Closed-form bounds for a C₂₄H₁₈ hydrocarbon with four hexagons in the Hubbard model

The molecule is C₂₄H₁₈, with the SMILES C=CC(=Cc1cc2ccccc2c2ccccc12)c1ccccc1. Its 24 carbons, numbered in that order, have one π orbital each, and the 27 bonds are 1–2–…–18, 19–20–21–22–23–24, 3–19, 5–18, 7–12, 13–18 and 19–24. The Hamiltonian is H = −t Σ hᵢⱼ + U Σ nᵢ↑nᵢ↓, where hᵢⱼ = Σσ (c†ᵢσ cⱼσ + h.c.) hops along a bond. Here t = 1 and U = 1, so energies are in units of t.

We bracket E₀, the lowest energy of this finite lattice model with 24 π electrons, from the bond graph and its spectrum. Working figures are rounded, while bounds come from interval arithmetic.

Bounds are rounded outwards (lower ones down, upper ones up), and working figures to the nearest. Gaps and percentages come from the printed bounds.

The graph is bipartite, with the 12 atoms 1, 3, 5, 7, 9, 11, 13, 15, 17, 20, 22 and 24 on one sublattice and 12 on the other, so by Lieb's theorem the ground state has spin 0. Its adjacency matrix A has no zero eigenvalues, and the eigenvalues are ±x, where y = x² solves y¹² − 27y¹¹ + 314y¹⁰ − … + 100 = 0. So x = 2.4850, 2.2291, 1.9615, 1.7916, 1.5291, 1.3098, 1.1644, 1 (twice), 0.8387, 0.7508 and 0.3498. Dropping the repulsion gives E₀ ≥ −2Σx ≥ −32.820.

Langer and Mattis's bound splits H − 6 by spin, into two copies of Tσ + 0.25Σsᵢ(nᵢσ − ½), where Tσ is one spin's hopping and sᵢ = 2nᵢ,−σ − 1 = ±1 is conserved. With s the diagonal matrix of those signs, each is at least −½tr√(A² + 0.0625 − 0.25(As + sA)). Changing sign on one sublattice reverses only the last term, so by concavity it can be dropped:
E₀ ≥ 6 − tr√(A² + 0.0625) ≈ 6 − 2(2.4975 + 2.2431 + 1.9774 + 1.8090 + 1.5494 + 1.3334 + 1.1909 + 2×1.0308 + 0.8752 + 0.7913 + 0.4300) = −27.5176, and the certified bound is E₀ ≥ −27.518.

Counting closed walks avoids the eigenvalues. From tr A² = 54, Jensen's inequality gives E₀ ≥ 6 − 24√(9/4 + 0.0625) ≥ −30.497. The graph has 27 bonds, 37 two-bond paths, 52 three-bond paths, seven three-armed stars and four 6-cycles, so tr A⁴ = 2×27 + 4×37 = 202 and tr A⁶ = 2×27 + 12×37 + 6×52 + 12×7 + 12×4 = 942. The Gauss rule with these moments of y = x² has nodes at the roots of 483y² − 2925y + 2516, 1.03813 and 5.01777, with weights 16.69159 and 7.30841. It can only overestimate √(y + 0.0625), whose fourth derivative is negative, so E₀ ≥ −27.985, which recovers 84% of the 2.979 that Jensen lost.

From above, the free determinant has double occupancy 1/4 on each atom, so E₀ ≤ 6 − 2Σx ≤ −26.819.

The free determinant Φ can also be mixed with Σ(nᵢ↑ − ½)(nᵢ↓ − ½)Φ. Φ's bond orders pᵢⱼ = (sign A)ᵢⱼ run from 0.394 on 3–19 to 0.887 on 1–2. Before rounding, they have Σp⁴ = 4.4841 over all pairs and Σp³ = 6.6158 over bonds. By Wick's theorem the new state has norm² v = (24 + 2×4.4841)/16 = 2.0605, and lies (32.8196 + 2×6.6158)/(4v) = 5.5874 above Φ. This two-state mixture has about −26.8196 + 2.7937 − √(2.7937² + v), and gives E₀ ≤ −27.166.

With the two-state mixture, −27.518 ≤ E₀ ≤ −27.166, a gap of 1.3% of that state's binding energy from separate atoms. Redoing the closed-form constructions at other U gives:

U | E₀ ≥ | ≤ free determinant | ≤ two-state mixture | gap to the best of these
0.25 | −31.365 | −31.319 | −31.342 | 0.073%
0.5 | −29.999 | −29.819 | −29.910 | 0.30%
2 | −23.413 | −20.819 | −22.031 | 6.3%
3 | −20.203 | −14.819 | −17.158 | 18%
4 | −17.658 | −8.819 | −12.411 | 42%